Where Temple's bound loses for ¹Σg⁺, ³Σu⁺ and ¹Σu⁺ in two electrons on five charges 5/4 (line, R = 1.5 bohr)

Two electrons move in the continuum around fixed point charges: X(1), X(2), X(3), X(4) and X(5) lie on a line in that order, with spacing R, where R = 1.5. In atomic units Ĥ = h₁ + h₂ + 1/r₁₂, with h = −∇²/2 − (5/4)/r_X(1) − (5/4)/r_X(2) − (5/4)/r_X(3) − (5/4)/r_X(4) − (5/4)/r_X(5). Energies omit the Coulomb energy among the centres, 4·(25/16)/1.5 + 3·(25/16)/3 + 2·(25/16)/4.5 + (25/16)/6 ≈ 6.684. The point group is D∞h, of whose rotations about the z axis only multiples of 45° are used to sort the states. In each of the sectors ¹Σg⁺ (totally symmetric), ³Σu⁺ (transforming like z) and ¹Σu⁺, the levels are E₀ ≤ E₁ ≤ …, with each multiplet counted once. How is a trial function's residual spread over kinetic energy, and what does weighting it gain?

Bounds are rounded outwards (lower ones and ρ down, upper ones up), and gaps and percentages come from the printed numbers. Gaps, w and w·m are rounded up, and shares of ‖r‖² down.

Certified lower bounds on the levels of h include −3.385 (1σg), −3.012 (1σu), −2.590 (2σg) and −2.110 (2σu). Their sums bound the levels of Ĥ, as the repulsion is positive. Bazley's projection, 1/r₁₂ ≥ (Q r₁₂ Q)⁻¹ with Q spanned by the pairs of 27 orbitals, restores part of it:

sector | some low configurations without repulsion | Bazley's E₀ ≥ | Bazley's E₁ ≥
¹Σg⁺ | (1σg)² −6.770, (1σu)² −6.024, 1σg 2σg −5.975 | −6.161 | −5.573
³Σu⁺ | 1σg 1σu −6.397, 1σu 2σg −5.602, 1σg 2σu −5.495 | −6.014 | −5.256
¹Σu⁺ | 1σg 1σu −6.397, 1σu 2σg −5.602, 1σg 2σu −5.495 | −5.765 | −5.117

For a normalized ψ of K symmetrized correlated Gaussians, λ = ⟨Ĥ⟩ is an upper bound and r = (Ĥ − λ)ψ is the residual. If λ < ρ ≤ E₁, then (Ĥ − E₀)(Ĥ − ρ) ≥ 0, which gives Temple's E₀ ≥ λ − ‖r‖²/(ρ − λ). Even with half its kinetic energy, h is certified to stay above −4.7. So with T the electrons' kinetic energy and any s > 0, Ĥ + c ≥ (T + s)/2 for c = 9.4 + s/2. Dividing the product by Ĥ + c discounts the residual's short wavelengths, and gives the weighted bound E₀ ≥ λ − μ(ρ + c)/(ρ − λ) for a certified μ ≥ 2⟨r|(T + s)⁻¹|r⟩. Both norms are rounded up far enough to cover the rounding of λ.

Both norms come from m(t) = ⟨r|exp(−tT)|r⟩, in which kinetic energies above about 1/t are damped: ‖r‖² = m(0), and μ must be at least 2∫exp(−st)m(t)dt over t > 0. That integrand is convex, so trapezoids overestimate it, and any μ ≥ Σ w·m will do. The weight w is exp(−st) times the lengths of the intervals beside t, with 2/s for the unbounded one. Each sector's first table has m for several bases, and that sum for the largest, all rounded up. Its second compares some smaller bases' gaps with their error, estimated by the height δ of their λ above the best one.

¹Σg⁺ has ρ = −5.573, s = 2 and c = 10.4:

t | m, K = 16 | m, K = 64 | m, K = 256 | w | w·m
0 | 0.952 | 0.275 | 0.0368 | 2.00×10⁻⁵ | 7.36×10⁻⁷
2×10⁻⁵ | not computed | not computed | 0.00306 | 0.000100 | 3.06×10⁻⁷
0.0001 | not computed | 0.0934 | 0.00101 | 0.000480 | 4.85×10⁻⁷
0.0005 | not computed | 0.0322 | 0.000290 | 0.00190 | 5.51×10⁻⁷
0.002 | 0.296 | 0.0122 | 9.95×10⁻⁵ | 0.00947 | 9.43×10⁻⁷
0.01 | 0.114 | 0.00371 | 2.91×10⁻⁵ | 0.0471 | 1.38×10⁻⁶
0.05 | 0.0315 | 0.000792 | 5.89×10⁻⁶ | 0.172 | 1.02×10⁻⁶
0.2 | 0.00590 | 0.000116 | 7.10×10⁻⁷ | 0.637 | 4.53×10⁻⁷
1 | 0.000440 | 9.14×10⁻⁶ | 3.33×10⁻⁸ | 0.244 | 8.13×10⁻⁹

The sum is at most 5.89×10⁻⁶. With μ = 5.89×10⁻⁶ and λ = −6.1384448 the gap is 5.89×10⁻⁶·4.827/0.5654448 ≤ 0.0000503, against Temple's 0.0368/0.5654448 ≤ 0.0651. So E₀ ∈ [−6.1384951, −6.1384448].

K | λ | δ | ‖r‖² | μ | Temple gap/δ | weighted gap/δ
2 | −5.953 | 0.185 | 2.36 | 0.283 | 34 | 19
4 | −6.056 | 0.0824 | 2.09 | 0.145 | 53 | 18
8 | −6.107 | 0.0314 | 1.39 | 0.0572 | 83 | 16
32 | −6.1366 | 0.00184 | 0.536 | 0.00432 | 517 | 20
64 | −6.13819 | 0.000255 | 0.275 | 0.000638 | 1908 | 21

³Σu⁺ has ρ = −5.256, s = 2 and c = 10.4:

t | m, K = 16 | m, K = 64 | m, K = 256 | w | w·m
0 | 0.951 | 0.200 | 0.0323 | 5.00×10⁻⁶ | 1.62×10⁻⁷
5×10⁻⁶ | not computed | not computed | 0.00468 | 2.00×10⁻⁵ | 9.36×10⁻⁸
2×10⁻⁵ | not computed | not computed | 0.00189 | 9.50×10⁻⁵ | 1.80×10⁻⁷
0.0001 | not computed | 0.0472 | 0.000595 | 0.000480 | 2.86×10⁻⁷
0.0005 | not computed | 0.0188 | 0.000182 | 0.00190 | 3.46×10⁻⁷
0.002 | 0.273 | 0.00781 | 6.37×10⁻⁵ | 0.00947 | 6.04×10⁻⁷
0.01 | 0.0891 | 0.00216 | 1.87×10⁻⁵ | 0.0471 | 8.81×10⁻⁷
0.05 | 0.0224 | 0.000462 | 3.79×10⁻⁶ | 0.172 | 6.52×10⁻⁷
0.2 | 0.00382 | 7.20×10⁻⁵ | 4.74×10⁻⁷ | 0.637 | 3.02×10⁻⁷
1 | 0.000255 | 4.22×10⁻⁶ | 2.28×10⁻⁸ | 0.244 | 5.57×10⁻⁹

The sum is at most 3.52×10⁻⁶. With μ = 3.52×10⁻⁶ and λ = −6.0066079 the gap is 3.52×10⁻⁶·5.144/0.7506079 ≤ 0.0000242, against Temple's 0.0323/0.7506079 ≤ 0.0431. So E₀ ∈ [−6.0066321, −6.0066079].

K | λ | δ | ‖r‖² | μ | Temple gap/δ | weighted gap/δ
2 | −5.840 | 0.167 | 2.11 | 0.219 | 22 | 12
4 | −5.932 | 0.0746 | 2.13 | 0.129 | 42 | 13
8 | −5.982 | 0.0246 | 1.47 | 0.0475 | 82 | 14
32 | −6.0052 | 0.00141 | 0.527 | 0.00321 | 499 | 16
64 | −6.00646 | 0.000148 | 0.200 | 0.000381 | 1801 | 18

¹Σu⁺ has ρ = −5.117, s = 2 and c = 10.4:

t | m, K = 16 | m, K = 64 | m, K = 256 | w | w·m
0 | 1.15 | 0.280 | 0.0465 | 2.00×10⁻⁵ | 9.30×10⁻⁷
2×10⁻⁵ | not computed | not computed | 0.00455 | 0.000100 | 4.55×10⁻⁷
0.0001 | not computed | 0.101 | 0.00157 | 0.000480 | 7.54×10⁻⁷
0.0005 | not computed | 0.0391 | 0.000453 | 0.00190 | 8.61×10⁻⁷
0.002 | 0.427 | 0.0153 | 0.000150 | 0.00947 | 1.43×10⁻⁶
0.01 | 0.147 | 0.00437 | 3.84×10⁻⁵ | 0.0471 | 1.81×10⁻⁶
0.05 | 0.0360 | 0.000954 | 6.92×10⁻⁶ | 0.172 | 1.20×10⁻⁶
0.2 | 0.00638 | 0.000139 | 8.51×10⁻⁷ | 0.637 | 5.43×10⁻⁷
1 | 0.000329 | 9.55×10⁻⁶ | 4.24×10⁻⁸ | 0.244 | 1.04×10⁻⁸

The sum is at most 8.00×10⁻⁶. With μ = 8.00×10⁻⁶ and λ = −5.7330418 the gap is 8.00×10⁻⁶·5.283/0.6160418 ≤ 0.0000687, against Temple's 0.0465/0.6160418 ≤ 0.0755. So E₀ ∈ [−5.7331105, −5.7330418].

K | λ | δ | ‖r‖² | μ | Temple gap/δ | weighted gap/δ
4 | −5.627 | 0.106 | 2.11 | 0.159 | 39 | 16
8 | −5.692 | 0.0410 | 1.61 | 0.0756 | 68 | 17
16 | −5.722 | 0.0110 | 1.15 | 0.0238 | 173 | 19
32 | −5.7309 | 0.00214 | 0.570 | 0.00500 | 434 | 20
64 | −5.73274 | 0.000302 | 0.280 | 0.000758 | 1506 | 22

At most 2.72 m(t) of ‖r‖² can lie at kinetic energies T < 1/t, so the rest lies higher. That share is shown for the largest basis, using a lower bound on its ‖r‖². The table also gives the factors by which the error and the two norms fall as K grows, and the enclosure's width relative to the ionization energy (the ion's ground energy, from a separate trial function, less this level's upper bound: −3.384 + 6.138 = 2.754 for ¹Σg⁺, −3.384 + 6.006 = 2.622 for ³Σu⁺, −3.384 + 5.733 = 2.349 for ¹Σu⁺).

sector | share of ‖r‖² | K | δ falls by | μ by | ‖r‖² by | width | seconds for the largest basis
¹Σg⁺ | 1 − 2.72·0.00306/0.0367 ≥ 77% at T > 50000 | 8 → 64 | 123 | 90 | 5.1 | 0.0018% | 87
³Σu⁺ | 1 − 2.72·0.00189/0.0321 ≥ 83% at T > 50000 | 8 → 64 | 166 | 125 | 7.4 | 0.00092% | 91
¹Σu⁺ | 1 − 2.72·0.00455/0.0464 ≥ 73% at T > 50000 | 16 → 64 | 36 | 31 | 4.1 | 0.0029% | 95